Binary alloy on the quartz net, with V₁, V₂, V₃ and V₄

The infinite quartz net has sites (1,0,0), (0,1,1), (1,1,2), repeated with periods (2,0,0), (0,2,0) and (0,0,3), with metric R² = 2x² + 2xy + 2y² + z². Each site has an occupation n = 0 or 1, and H = Σ V nᵢnⱼ, counting each pair once, with couplings labelled by symmetry class. A solute atom has n = 1, and a host atom n = 0.

class | R² | example | pairs per site
1 | 3 | (1,0,0) to (0,1,1) | 2
2 | 6 | (1,0,0) to (1,1,2) | 2
3 | 7 | (−1,0,0) to (0,1,1) | 2
4 | 8 | (1,0,0) to (1,2,0), ends share 1 class-1 neighbour | 2

Bound the least energy per site E₀ at each concentration θ from 0 to 1/2, for (V₁, V₂, V₃, V₄) = (3, 1, −1, 1), (6, 4, 1, 3), (3, 2, 2, 1), (10, 5, 3, 2) and (6, 1, 3, 3).

With spatial averages θ = ⟨n⟩ and P = ⟨nᵢnⱼ⟩, the energy per site is E = 2V₁P₁ + 2V₂P₂ + 2V₃P₃ + 2V₄P₄. An inequality that holds in every state of a small cluster can be averaged over all the cluster's symmetry images. That makes it a linear constraint on these moments in any configuration, periodic or not. Below, a, b, c, … are the values on a cluster's sites, in order, and brackets give the classes of their pairs. Coexisting domains of two structures attain the chord between their points (θ, E). Kanamori's method proves a chord to be E₀ by writing E minus the chord as a sum of nonnegative terms.

For (3, 1, −1, 1), E = 6P₁ + 2P₂ − 2P₃ + 2P₄. A search of periodic cells suggests these structures, with moments (θ, P₁, P₂, P₃, P₄):
I: the pure host; (0, 0, 0, 0, 0); E = 0
II: solute atoms only where x − y ≡ 0 mod 3 (9-site cell, space group P6₂22); (1/3, 0, 0, 1/3, 0); E = −2/3
III: host atoms only where x − y ≡ 0 mod 3 (9-site cell, space group P6₂22); (2/3, 1/3, 1/3, 2/3, 1/3); E = 2

On the pair a (−1,0,0), b (0,1,1) [in class 3], L₁ = ⟨a(1−b)⟩ = θ − P₃ ≥ 0.
Chord I–II is exact, as E + 2θ = 2L₁ + 6P₁ + 2P₂ + 2P₄ ≥ 0.
On the triangle a (1,0,0), b (0,1,1), c (1,−1,2) [ab in class 1; ac in 2; bc in 3], the integer N = a−b+c has ⟨N⟩ = θ and ⟨N²⟩ = 3θ − 2P₁ + 2P₂ − 2P₃, so N(N−1) ≥ 0 gives L₂ = θ − P₁ + P₂ − P₃ ≥ 0.
On (1,0,0), (−1,2,0), (0,1,1) [ac, bc in 1; ab in 4], (a+b+c−1)(a+b+c−2) ≥ 0 gives L₃ = 1 − 3θ + 2P₁ + P₄ ≥ 0.
On (1,0,0), (0,1,1), (1,1,2) [ab, bc in 1; ac in 2], (a+b+c−1)(a+b+c−2) ≥ 0 gives L₄ = 1 − 3θ + 2P₁ + P₂ ≥ 0.
Chord II–III is exact, as E − (8θ − 10/3) = (4/3)L₁ + (2/3)L₂ + 2L₃ + (4/3)L₄ ≥ 0.

A linear program at fixed θ also bounds E₀, starting from the range that the one-site moment leaves each term alone (Fréchet's inequalities). At the θ of II these already give E₀ ≥ −2/3, which it attains. The L add nothing there.

For (6, 4, 1, 3), E = 12P₁ + 8P₂ + 2P₃ + 6P₄. The candidates are:
I: θ = 0, E = 0
IV: solute atoms only at (1,0,0), (4,−1,1), (4,1,1), (4,3,1), (1,3,2), with periods (0,0,3), (6,0,0), (0,6,0) (27-site cell, space group C222); (5/27, 0, 0, 0, 0); E = 0
V: solute atoms only at (−1,0,0), (1,0,0), (4,−1,1), (4,3,1), (3,1,2), (1,3,2), with periods (0,0,3), (6,0,0), (0,6,0) (27-site cell, space group P3₂21); (2/9, 0, 0, 1/18, 0); E = 1/9
II: θ = 1/3, E = 2/3
VI: solute atoms only at (−1,0,0), (1,0,0), (−1,4,0), (3,4,0), (0,−1,1), (0,1,1), (2,1,1), (2,3,1), (3,−1,2), (3,1,2), (−1,3,2), (1,3,2), with periods (0,0,3), (6,0,0), (0,6,0) (27-site cell, space group P3₂21); (4/9, 1/9, 1/9, 5/18, 1/9); E = 31/9
VII: solute atoms only where 2x + y ≡ 0, 3 mod 4 (6-site cell, space group P2); (1/2, 1/6, 1/6, 1/3, 1/6); E = 5

Chord I–IV is exact, as E = 12P₁ + 8P₂ + 2P₃ + 6P₄ ≥ 0.
On a cluster of 17 sites, optimized weights (not listed), checked on all 2¹⁷ states, give L₅ = 5 − 27θ + 38P₁ + 18P₂ + 18P₃ + 21P₄ ≥ 0.
Chord IV–V is exact, as E − (3θ − 5/9) = (1/9)L₅ + (70/9)P₁ + 6P₂ + (11/3)P₄ ≥ 0.
On a (1,0,0), b (1,2,0), c (0,1,1), d (2,1,1), e (1,1,2) [ac, bd, ce, de in 1; ae, be in 2; ad, bc in 3; ab, cd in 4], N = a+b+c+d+e has ⟨N⟩ = 5θ and ⟨N²⟩ = 5θ + 8P₁ + 4P₂ + 4P₃ + 4P₄, so (N−1)(N−2) ≥ 0 gives L₆ = 1 − 5θ + 4P₁ + 2P₂ + 2P₃ + 2P₄ ≥ 0.
Chord V–II is exact, as E − (5θ − 1) = L₆ + 8P₁ + 6P₂ + 4P₄ ≥ 0.
On (1,0,0), (1,2,0), (1,1,2) [ac, bc in 2; ab in 4], (a+b+c−1)(a+b+c−2) ≥ 0 gives L₇ = 1 − 3θ + 2P₂ + P₄ ≥ 0.
On the sites of L₆, N = a+b+c+d+2e has ⟨N⟩ = 6θ and ⟨N²⟩ = 8θ + 12P₁ + 8P₂ + 4P₃ + 4P₄, so (N−2)(N−3) ≥ 0 gives L₈ = 3 − 11θ + 6P₁ + 4P₂ + 2P₃ + 2P₄ ≥ 0.
Chord II–VI is exact, as E − (25θ − 23/3) = (7/3)L₃ + (2/3)L₄ + (5/3)L₇ + L₈ ≥ 0.
On the sites of L₆, N = a+b+c+d+e has ⟨N⟩ = 5θ and ⟨N²⟩ = 5θ + 8P₁ + 4P₂ + 4P₃ + 4P₄, so (N−2)(N−3) ≥ 0 gives L₉ = 3 − 10θ + 4P₁ + 2P₂ + 2P₃ + 2P₄ ≥ 0.
Chord VI–VII is exact, as E − (28θ − 9) = 2L₃ + 2L₄ + 2L₇ + L₉ ≥ 0.
The formation energies E − 28θ are −140/27 (IV), −55/9 (V), −26/3 (II), −9 (VI) and −9 (VII).

For (3, 2, 2, 1), E = 6P₁ + 4P₂ + 4P₃ + 2P₄. The candidates are:
I: θ = 0, E = 0
IV: θ = 5/27, E = 0
VIII: solute atoms only where 3x + 2y ≡ 1 mod 6 (9-site cell, space group P2); (2/9, 0, 0, 0, 1/18); E = 1/9
IX: solute atoms only where y ≡ 0 mod 2 (3-site cell, space group C222); (1/3, 0, 0, 0, 1/3); E = 2/3
X: solute atoms only where 3x + y ≡ 1, 3 mod 6 (9-site cell, space group P2); (4/9, 1/9, 1/9, 1/9, 5/18); E = 19/9
XI: solute atoms only where z ≡ 0 mod 2 (6-site cell, space group P6₄22); (1/2, 0, 1/2, 0, 1/2); E = 3

Chord I–IV is exact, as E = 6P₁ + 4P₂ + 4P₃ + 2P₄ ≥ 0.
On a cluster of 17 sites, optimized weights (not listed), checked on all 2¹⁷ states, give L₁₀ = 5 − 27θ + 38P₁ + 18P₂ + 21P₃ + 18P₄ ≥ 0.
Chord IV–VIII is exact, as E − (3θ − 5/9) = (1/9)L₁₀ + (16/9)P₁ + 2P₂ + (5/3)P₃ ≥ 0.
Chord VIII–IX is exact, as E − (5θ − 1) = L₆ + 2P₁ + 2P₂ + 2P₃ ≥ 0.
On a (1,1,−1), b (1,0,0), c (3,0,0), d (1,2,0), e (2,−1,1), f (0,1,1), g (2,1,1), k (1,1,2), add these lines, whose means follow the arrows:
  −(c + e) − 2(a + b + d + f + g + k) → −14θ
  ab + ad + bf + dg + fk + gk → 6P₁
  af + ag + bk + dk → 4P₂
  ac + bg + ce + df + ek → 5P₃
  bd + fg → 2P₄
Over 2⁸ states the least sum is −4, so L₁₁ = 4 − 14θ + 6P₁ + 4P₂ + 5P₃ + 2P₄ ≥ 0.
Chord IX–X is exact, as E − (13θ − 11/3) = (1/3)L₈ + (2/3)L₁₁ ≥ 0.
On the sites of L₂, (a+b+c−1)(a+b+c−2) ≥ 0 gives L₁₂ = 1 − 3θ + P₁ + P₂ + P₃ ≥ 0.
Chord X–XI is exact, as E − (16θ − 5) = L₉ + 2L₁₂ ≥ 0.
The formation energies E − 16θ are −80/27 (IV), −31/9 (VIII), −14/3 (IX), −5 (X) and −5 (XI).

For (10, 5, 3, 2), E = 20P₁ + 10P₂ + 6P₃ + 4P₄. The candidates are:
I: θ = 0, E = 0
IV: θ = 5/27, E = 0
VIII: θ = 2/9, E = 2/9
IX: θ = 1/3, E = 4/3
XI: θ = 1/2, E = 7

Chord I–IV is exact, as E = 20P₁ + 10P₂ + 6P₃ + 4P₄ ≥ 0.
Chord IV–VIII is exact, as E − (6θ − 10/9) = (2/9)L₁₀ + (104/9)P₁ + 6P₂ + (4/3)P₃ ≥ 0.
Chord VIII–IX is exact, as E − (10θ − 2) = 2L₆ + 12P₁ + 6P₂ + 2P₃ ≥ 0.
On a (1,1,−1), b (1,0,0), c (1,2,0), d (0,1,1), e (2,1,1), f (1,1,2), add:
  −6(a + f) − 8(b + c + d + e) → −44θ
  5(ab + ac + df + ef) + 4(bd + ce) → 28P₁
  3(ad + ae + bf + cf) → 12P₂
  4(be + cd) → 8P₃
  4(bc + de) → 8P₄
Over 2⁶ states the least sum is −12, so L₁₃ = 3 − 11θ + 7P₁ + 3P₂ + 2P₃ + 2P₄ ≥ 0.
Chord IX–XI is exact, as E − (34θ − 10) = 2L₄ + 2L₁₂ + 2L₁₃ ≥ 0.
The formation energies E − 40θ are −200/27 (IV), −26/3 (VIII), −12 (IX) and −13 (XI).

For (6, 1, 3, 3), E = 12P₁ + 2P₂ + 6P₃ + 6P₄. The candidates are:
I: θ = 0, E = 0
IV: θ = 5/27, E = 0
XII: solute atoms only at (−1,3,−1), (−1,0,0), (1,0,0), (3,0,0), (2,3,1), (3,−1,2), (1,1,2), (−1,3,2), (−1,0,3), (2,−1,4), (2,1,4), (2,3,4), with periods (0,0,6), (6,0,0), (0,6,0) (54-site cell, space group P6₄22); (2/9, 0, 1/18, 0, 0); E = 1/9
XIII: solute atoms only at (1,0,0), (3,0,0), (1,1,2), (3,3,2), (0,1,4), (0,3,4), with periods (4,0,0), (0,4,0), (0,0,6) (24-site cell, space group P6₄22); (1/4, 0, 1/8, 0, 0); E = 1/4
XIV: solute atoms only where 2x − 2y + 3z ≡ 0, 2 mod 6 (18-site cell, space group P6₄22); (1/3, 0, 1/6, 0, 1/6); E = 4/3
XI: θ = 1/2, E = 4

Chord I–IV is exact, as E = 12P₁ + 2P₂ + 6P₃ + 6P₄ ≥ 0.
Chord IV–XII is exact, as E − (3θ − 5/9) = (1/9)L₅ + (70/9)P₁ + 4P₃ + (11/3)P₄ ≥ 0.
Chord XII–XIII is exact, as E − (5θ − 1) = L₆ + 8P₁ + 4P₃ + 4P₄ ≥ 0.
On the tetrahedron a (1,0,0), b (1,2,0), c (0,1,1), d (2,1,1) [ac, bd in 1; ad, bc in 3; ab, cd in 4], N = a+b+c+d has ⟨N⟩ = 4θ and ⟨N²⟩ = 4θ + 4P₁ + 4P₃ + 4P₄, so (N−1)(N−2) ≥ 0 gives L₁₄ = 1 − 4θ + 2P₁ + 2P₃ + 2P₄ ≥ 0.
Chord XIII–XIV is exact, as E − (13θ − 3) = L₆ + 2L₁₄ + 4P₁ ≥ 0.
On the tetrahedron a (1,1,−1), b (1,0,0), c (1,2,0), d (0,1,1) [ab, ac, bd in 1; ad in 2; cd in 3; bc in 4], N = a+b+c+d has ⟨N⟩ = 4θ and ⟨N²⟩ = 4θ + 6P₁ + 2P₂ + 2P₃ + 2P₄, so (N−1)(N−2) ≥ 0 gives L₁₅ = 1 − 4θ + 3P₁ + P₂ + P₃ + P₄ ≥ 0.
Chord XIV–XI is exact, as E − (16θ − 4) = 2L₁₄ + 2L₁₅ + 2P₁ ≥ 0.
The formation energies E − 26θ are −130/27 (IV), −17/3 (XII), −25/4 (XIII), −22/3 (XIV) and −9 (XI).

The searches whose results were kept took 2 s.